Moment bounds for a ligand-bridged chain of ions of spin 1/2, 3/2 and 1/2

The cluster has seven orbitals and nine electrons, with model parameters in eV:
- ions A and C: orbital d₁ at ε = −5; U = 8
- ligands L and M: orbital p at ε = −3; U = 3
- ion B: orbitals d₁, d₂ and d₃ at ε = −17; U = 8, J = 1
Each atom has Σ εᵢnᵢ + U Σ nᵢ↑nᵢ↓, plus Kanamori's (U − 5J/2)nᵢnⱼ − 2J Sᵢ·Sⱼ + J(c†ᵢ↑c†ᵢ↓cⱼ↓cⱼ↑ + h.c.) for each pair of its orbitals. The hopping −t Σσ (c†ᵢσ cⱼσ + h.c.) has t = 0.6 for A(d₁)–L(p), B(d₁)–L(p), B(d₁)–M(p) and C(d₁)–M(p).

E(S) is this finite model's lowest energy with total spin S, measured from −52 eV, the rounded minimum without hopping. Do high-degree operators on single atoms or bilinears between atoms give the better lower bound?

Bounds are rounded outwards (lower ones down, upper ones up). Gaps and percentages come from the printed numbers, and those marked ≤ are rounded up.

Writing n(s) for n electrons with spin s, the interacting atoms have these lowest energies at and near their fillings:
- A and C: 0(0) at 0; 1(1/2) at −5; 2(0) at −2
- L and M: 0(0) at 0; 1(1/2) at −3; 2(0) at −3
- B: 2(0) at −27; 2(1) at −29; 3(1/2) at −33; 3(3/2) at −36; 4(0) at −31; 4(1) at −33

Without hopping, a lowest state has 1(1/2) on A, 2(0) on L, 3(3/2) on B, 2(0) on M and 1(1/2) on C, at −5 − 3 − 36 − 3 − 5. With it, numerical eigenvectors give E(1/2) ≤ −0.46057, E(3/2) ≤ −0.45309 and E(5/2) ≤ −0.44037. For certified lower bounds we minimize ⟨H⟩ over symmetric moments that make ⟨X†Y⟩ positive semidefinite for X and Y in one list for the whole cluster, in a state annihilated by Σnᵢ − 9, by the total Sᶻ − S and S⁺, and by operators that lead to an impossible sector. The list always has 1, c, c† and the bilinears within each atom.

One route adds the bilinears between atoms, which gives the D, Q and G conditions. The other makes each interacting atom's density matrix positive, and adds the spin-½ parts of its cubic operators c†cc and quintic ones c†c†ccc, with adjoints, in which just one orbital, a hopping one, appears an odd number of times. For example, with B's orbitals numbered in order, the commutator of c₁↑ with that atom's energy is −17c₁↑ + 8n₁↓c₁↑ + 5n₂↑c₁↑ + 6n₂↓c₁↑ − S⁻₂c₁↓ + c†₁↓c₂↓c₂↑ + 5n₃↑c₁↑ + 6n₃↓c₁↑ − S⁻₃c₁↓ + c†₁↓c₃↓c₃↑. Spin dressing adds Sᶻc↑ + S⁻c↓, with an ion's spin and another atom's hopping electron.

constraints | moments for each S | seconds | E(1/2) ≥ | E(3/2) ≥ | E(5/2) ≥ | gap/|E(1/2)|
atomic density matrices | 119, 119, 119 | 0.6 | −0.784 | −0.654 | −0.44039 | 70%
those + cubic | 175, 175, 175 | 0.8 | −0.4817 | −0.4741 | −0.44039 | 4.6%
those + cubic + quintic | 255, 255, 255 | 1.5 | −0.4814 | −0.4737 | −0.44039 | 4.5%
DQG | 319, 319, 319 | 1.3 | −0.4641 | −0.45311 | −0.44038 | 0.77%
DQG + atomic density matrices | 357, 357, 357 | 2.4 | −0.4633 | −0.45311 | −0.44038 | 0.59%
both routes | 461, 461, 461 | 4.2 | −0.4619 | −0.45310 | −0.44038 | 0.29%
both + spin dressing | 728, 728, 728 | 9.8 | −0.46104 | −0.45310 | −0.44038 | 0.10%

For the doublet, which hopping takes down to −0.461 eV, the atomic route leaves 5.9 times the gap that DQG does. The trial states put the quartet 7.48 meV above the doublet, and the table proves at least 7.47 meV. These are some uncertified optimal moments for S = 1/2, each rounded on its own, where a hop is Σσ (c†c + h.c.).

mean of | first row | with cubic | DQG | last row | trial state, symmetrized
electrons in A(d₁) | 1.000 | 1.042 | 1.037 | 1.036 | 1.036
electrons in L(p) | 1.880 | 1.922 | 1.929 | 1.931 | 1.931
electrons in B(d₁) | 1.000 | 1.069 | 1.068 | 1.066 | 1.066
electrons in B(d₂) | 1.120 | 1.002 | 1.000 | 1.000 | 1.000
spin squared on A | 0.750 | 0.718 | 0.722 | 0.722 | 0.723
spin squared on B | 3.332 | 3.619 | 3.629 | 3.633 | 3.633
hop A(d₁)–L(p) | 0.632 | 0.411 | 0.387 | 0.382 | 0.381
hop L(p)–B(d₁) | 0.619 | 0.390 | 0.362 | 0.359 | 0.358
spin product of A and B | −1.195 | −1.300 | −1.169 | −1.174 | −1.177

Scaling every hopping changes the comparison as follows, leaving out S = 5/2 (within 1 meV throughout).

S | factor | E(S) ≤ | with cubic | gap | DQG | gap
1/2 | 0.25 | −0.029913 | −0.03002 | 0.36% | −0.029931 | 0.060%
1/2 | 0.5 | −0.11865 | −0.1203 | 1.4% | −0.11892 | 0.23%
1/2 | 2 | −1.6858 | −1.860 | 10% | −1.7122 | 1.6%
1/2 | 4 | −5.5101 | −6.171 | 12% | −5.634 | 2.2%
3/2 | 0.25 | −0.029876 | −0.02999 | 0.38% | −0.029878 | ≤0.01%
3/2 | 0.5 | −0.11809 | −0.1197 | 1.4% | −0.11810 | ≤0.01%
3/2 | 2 | −1.61933 | −1.803 | 11% | −1.61957 | 0.015%
3/2 | 4 | −5.3041 | −5.788 | 9.1% | −5.3057 | 0.030%